Can H₇⁶⁺ as a capped trigonal prism hold together at any size?

Nuclei 1–3 (charge 1) are at height z = 0.4a, 0.6a from the z axis, at azimuths 0°, 120° and 240°; nuclei 4–6 (charge 1) are at height z = −0.4a, 0.6a from the z axis, at azimuths 0°, 120° and 240°; nucleus 7 (charge 1) is at (0,0,1.4a). They are held fixed. An electron in ℝ³, at distances r₁, …, r₇ from them, has H = −½Δ − 1/r₁ − … − 1/r₇ in atomic units. Does its ground energy E(a), plus the nuclear repulsion, ever fall below hydrogen's −0.5? If the charges are multiplied by t, below which t* does some size fall under the scaled atom's −0.5t²?

Bounds are rounded outwards (lower ones down, upper ones up), with coefficients of −1/a² rounded up and sizes after "up to" rounded down. The gap comes from the printed bounds.

The point group C₃v makes the sites within {1–3} and {4–6} equivalent. The repulsion is u/a with u = 3/0.8 + 6/1.04 + 3/1.17 + 6/1.31 + 3/1.90, which with exact distances is between 18.2 and 18.3. So H₇⁶⁺ can be bound only where B = a(−0.5 − E) exceeds u.

Large a. For any vector field F, ‖∇ψ + Fψ‖² ≥ 0 shows that E is above the least value of W = potential + ½div F − ½F². Take F radial, of size Z(1 − r²/(0.4a)²), within 0.4a of each nucleus Z, and zero elsewhere. There the other charges Z′, at distances xa, attract by at most Φ/a + Gr/a², with Φ = Σ Z′/x and G = Σ Z′/(x(x − 0.4)). So W ≥ −Z²/2 − Φ/a − Gr/a² + (Z²r²/2 − 2Zr)/(0.4a)². Minimizing over r leaves −Z²/2 − Φ/a − (2 + 0.16G/Z)²/(0.32a²). Outside, W is harmonic, and it jumps up on leaving a sphere, so it is no lower. With exact distances and Φ and G rounded up, E is above the least of these:
site 1: Φ = 1/0.8 + 2/1.04 + 1/1.17 + 2/1.31 ≈ 5.56 and G = 1/(0.8×0.4) + 2/(1.04×0.639) + 1/(1.17×0.766) + 2/(1.31×0.911) ≈ 8.93, giving −0.5 − 5.56/a − 36.8/a²;
site 4: Φ = 1/0.8 + 2/1.04 + 2/1.31 + 1/1.90 ≈ 5.23 and G = 1/(0.8×0.4) + 2/(1.04×0.639) + 2/(1.31×0.911) + 1/(1.90×1.50) ≈ 8.17, giving −0.5 − 5.23/a − 34.2/a²;
site 7: Φ = 3/1.17 + 3/1.90 ≈ 4.16 and G = 3/(1.17×0.766) + 3/(1.90×1.50) ≈ 4.42, giving −0.5 − 4.16/a − 23/a².

Small a. E rises with a (Lieb–Simon) from the united atom's −24.5, so B ≤ u up to a = 18.2/24 ≥ 0.75. Birman–Schwinger floors carry that on. They keep 2 shells of Sturmians a site, and overstate the attraction by giving all later shells the next one's strength, 1/3:
E(0.75) ≥ −8.04 covers a ≤ 18.2/7.54, so up to 2.4.
E(2.4) ≥ −4.58 covers a ≤ 18.2/4.08, so up to 4.4.
From 4.4 on, the large-a formula gives B ≤ 14.0 ≤ 18.2. So no size of this H₇⁶⁺ is bound. With 1 shell the steps only get to 2.4. It takes 2 steps with 2 shells (30 ms) and 2 steps with 3 shells (40 ms).

Charges times t, at size a/t, have t² times the energy and t³ times the repulsion, so t* = sup B/u. (Below it the cluster beats one atom and bare nuclei, though it may still break up in other ways.) The floors below use 13 shells. Between rows E rises, and a²E lies above its chord, being a minimum of functions linear in a. That gives a ceiling on B throughout the stretch from the row before. The last column, from Gaussians, is uncertified.
a | E ≥ | B ≤ | B ≤, throughout | B ≈
0.6 | −9.145 | 5.19 | 5.49 | 5.19
1.2 | −5.583 | 6.10 | 6.10 | 6.10
1.8 | −4.054 | 6.40 | 6.40 | 6.39
2.4 | −3.199 | 6.48 | 6.48 | 6.47
3 | −2.652 | 6.46 | 6.49 | 6.45
3.6 | −2.272 | 6.38 | 6.46 | 6.37
4.8 | −1.785 | 6.17 | 6.38 | 6.14
6 | −1.497 | 5.99 | 6.17 | 5.90
7.2 | −1.322 | 5.92 | 5.99 | 5.73
9.6 | −1.145 | 6.20 | 6.20 | 5.60
12 | −1.070 | 6.84 | 6.84 | 5.57
14.4 | −1.039 | 7.77 | 7.77 | 5.57
18 | −0.9225 (large-a formula) | 7.61 | 7.80 | 5.56
Beyond 18, the large-a formula gives B ≤ 7.61. At a = 2.4 a Sturmian trial function has E ≤ −3.194, so B reaches 6.46. The ceiling 7.8 comes from 14.4 ≤ a ≤ 18, where B is really about 5.56, so most of the slack there is in the floors. So 6.46/18.3 ≤ t* ≤ 7.8/18.2, or t* is in [0.353, 0.429], a gap of 22% of the lower end.